Barta's rule for hard-core bosons on two tetrahedra that share an edge

The bonds ⟨ij⟩ are 1–2, 1–3, 1–4, 2–3, 2–4, 3–4, 3–5, 3–6, 4–5, 4–6, 5–6. N bosons, at most one to a site, have H = Σ [V nᵢnⱼ + t(bᵢ†bⱼ + bⱼ†bᵢ)]. Does Barta's rule, that E₀ ≥ min Hψ/ψ for positive ψ, apply to the lowest level E₀ of the sector named? Enclose that level.
  (a) N = 2; t = 1; V = 2; even under the site swap (1 2)(3 4)(5 6), even under the site swap (1 5)(2 6)(3 4) and even under the site swap (1 6)(2 5)(3 4)
  (b) N = 2; t = 3 on 1–2, 3–4, 5–6 and 1 elsewhere; V = −2 on 1–2, 5–6 and 1 elsewhere; even under the site swap (1 2)(3 4)(5 6), even under the site swap (1 5)(2 6)(3 4) and even under the site swap (1 6)(2 5)(3 4)
  (c) N = 2; t = 1; V = 1; even under the site swap (1 2)(3 4)(5 6), even under the site swap (1 5)(2 6)(3 4) and even under the site swap (1 6)(2 5)(3 4)
  (d) N = 2; t = 3 on 1–2, 3–4, 5–6 and 2 elsewhere; V = 6 on 3–4 and 2 elsewhere; even under the site swap (1 2)(3 4)(5 6), even under the site swap (1 5)(2 6)(3 4) and even under the site swap (1 6)(2 5)(3 4)

Bounds are rounded outwards (lower ones down, upper ones up). Percentages come from the rounded numbers as printed.

(a) The amplitudes (with their weights) are ψ₁ on 110000 (2), ψ₂ on 101000 (8), ψ₃ on 100010 (2), ψ₄ on 100001 (2), ψ₅ on 001100 (1). The weight w counts the configurations that share an amplitude, up to a sign. H is symmetric for the squared norm Σ wψ², and ⟨H⟩ = Σ wψ(Hψ)/Σ wψ². Now
  (Hψ)₁ = 2ψ₁ + 4ψ₂
  (Hψ)₂ = ψ₁ + 4ψ₂ + ψ₃ + ψ₄ + ψ₅
  (Hψ)₃ = 4ψ₂ + 2ψ₄
  (Hψ)₄ = 4ψ₂ + 2ψ₃
  (Hψ)₅ = 8ψ₂ + 2ψ₅
The rule needs every off-diagonal element of H to be negative or zero. Around ψ₃ → ψ₂ → ψ₄ → ψ₃ the elements are 4, 1, 2. An odd number are positive, and changing the signs of amplitudes keeps the elements' product. So they cannot all be made negative, and the rule does not apply.

For an upper bound, ψ = (0, 0, 1, −1, 0) has Hψ = (0, 0, −2, 2, 0) and ⟨H⟩ = (−4 − 4)/(2 + 2) = −2. Yet (1, 2, 1, 1, 3) goes to (10, 14, 10, 10, 22), from which the rule would give the false E₀ ≥ 7.

Making every off-diagonal element negative can only lower E₀, as replacing ψ by |ψ| shows, and then the rule holds. That matrix maps (2, 2, 5, 5, 3) to (−4, −7, −18, −18, −10), so E₀ ≥ −18/5 = −3.6. Completing squares keeps the signs:
  ⟨ψ|H + 2|ψ⟩ = 8(ψ₁ + ψ₂)² + 4(2ψ₂ + ψ₅)² + 4(2ψ₂ + ψ₃ + ψ₄)² + 8ψ₂² ≥ 0,
so E₀ ≥ −2. The bounds meet, so E₀ = −2.

(b) Now
  (Hψ)₁ = −2ψ₁ + 4ψ₂
  (Hψ)₂ = ψ₁ + 7ψ₂ + ψ₃ + ψ₄ + ψ₅
  (Hψ)₃ = 4ψ₂ + 6ψ₄
  (Hψ)₄ = 4ψ₂ + 6ψ₃
  (Hψ)₅ = 8ψ₂ + ψ₅
Around ψ₃ → ψ₂ → ψ₄ → ψ₃ the elements are 4, 1, 6, so again the rule does not apply.

For an upper bound, ψ = (0, 0, 1, −1, 0) has Hψ = (0, 0, −6, 6, 0) and ⟨H⟩ = (−12 − 12)/(2 + 2) = −6. Yet (1, 3, 3, 3, 2) goes to (10, 30, 30, 30, 26), from which the rule would give the false E₀ ≥ 10.

With its off-diagonal elements made negative, H maps (2, 2, 11, 11, 3) to (−12, −13, −74, −74, −13), so E₀ ≥ −74/11 ≥ −6.7273. Better,
  ⟨ψ|H + 6|ψ⟩ = 8(ψ₁ + ψ₂)² + (1/7)(8ψ₂ + 7ψ₅)² + (4/3)(2ψ₂ + 3ψ₃ + 3ψ₄)² + (1712/21)ψ₂² ≥ 0,
so E₀ ≥ −6. The bounds meet, so E₀ = −6.

(c) Now
  (Hψ)₁ = ψ₁ + 4ψ₂
  (Hψ)₂ = ψ₁ + 3ψ₂ + ψ₃ + ψ₄ + ψ₅
  (Hψ)₃ = 4ψ₂ + 2ψ₄
  (Hψ)₄ = 4ψ₂ + 2ψ₃
  (Hψ)₅ = 8ψ₂ + ψ₅
Around ψ₃ → ψ₂ → ψ₄ → ψ₃ the elements are 4, 1, 2, so again the rule does not apply.

For an upper bound, ψ = (6, −5, 5, 5, 12) has Hψ = (−14, 13, −10, −10, −28) and ⟨H⟩ = (−168 − 520 − 100 − 100 − 336)/(72 + 200 + 50 + 50 + 144) = −102/43 ≤ −2.3720. Yet (1, 2, 1, 1, 3) goes to (9, 12, 10, 10, 19), from which the rule would give the false E₀ ≥ 6.

With its off-diagonal elements made negative, H maps (1, 1, 2, 2, 2) to (−3, −4, −8, −8, −6), so E₀ ≥ −4. Better,
  ⟨ψ|H + 12/5|ψ⟩ = (2/85)(17ψ₁ + 20ψ₂)² + (1/85)(40ψ₂ + 17ψ₅)² + (2/15)(10ψ₂ + 6ψ₃ + 5ψ₄)² + (2/165)(10ψ₂ + 11ψ₄)² + (392/935)ψ₂² ≥ 0,
so E₀ ≥ −12/5.

Hence −2.4 ≤ E₀ ≤ −2.3720, a gap of 1.2% of the trial energy's depth below the best unsymmetrized configuration (at 0). Numerically (uncertified) E₀ ≈ −2.3787, so the lower bound has 76% of the slack.

(d) Now
  (Hψ)₁ = 2ψ₁ + 8ψ₂
  (Hψ)₂ = 2ψ₁ + 8ψ₂ + 2ψ₃ + 2ψ₄ + 2ψ₅
  (Hψ)₃ = 8ψ₂ + 6ψ₄
  (Hψ)₄ = 8ψ₂ + 6ψ₃
  (Hψ)₅ = 16ψ₂ + 6ψ₅
Around ψ₃ → ψ₂ → ψ₄ → ψ₃ the elements are 8, 2, 6, so again the rule does not apply.

For an upper bound, ψ = (0, 0, 1, −1, 0) has Hψ = (0, 0, −6, 6, 0) and ⟨H⟩ = (−12 − 12)/(2 + 2) = −6. Yet (1, 2, 1, 1, 3) goes to (18, 28, 22, 22, 50), from which the rule would give the false E₀ ≥ 14.

With its off-diagonal elements made negative, H maps (3, 3, 9, 9, 4) to (−18, −26, −78, −78, −24), so E₀ ≥ −26/3 ≥ −8.6667. Better,
  ⟨ψ|H + 6|ψ⟩ = 16(ψ₁ + ψ₂)² + (4/3)(4ψ₂ + 3ψ₅)² + (4/3)(4ψ₂ + 3ψ₃ + 3ψ₄)² + (160/3)ψ₂² ≥ 0,
so E₀ ≥ −6. The bounds meet, so E₀ = −6.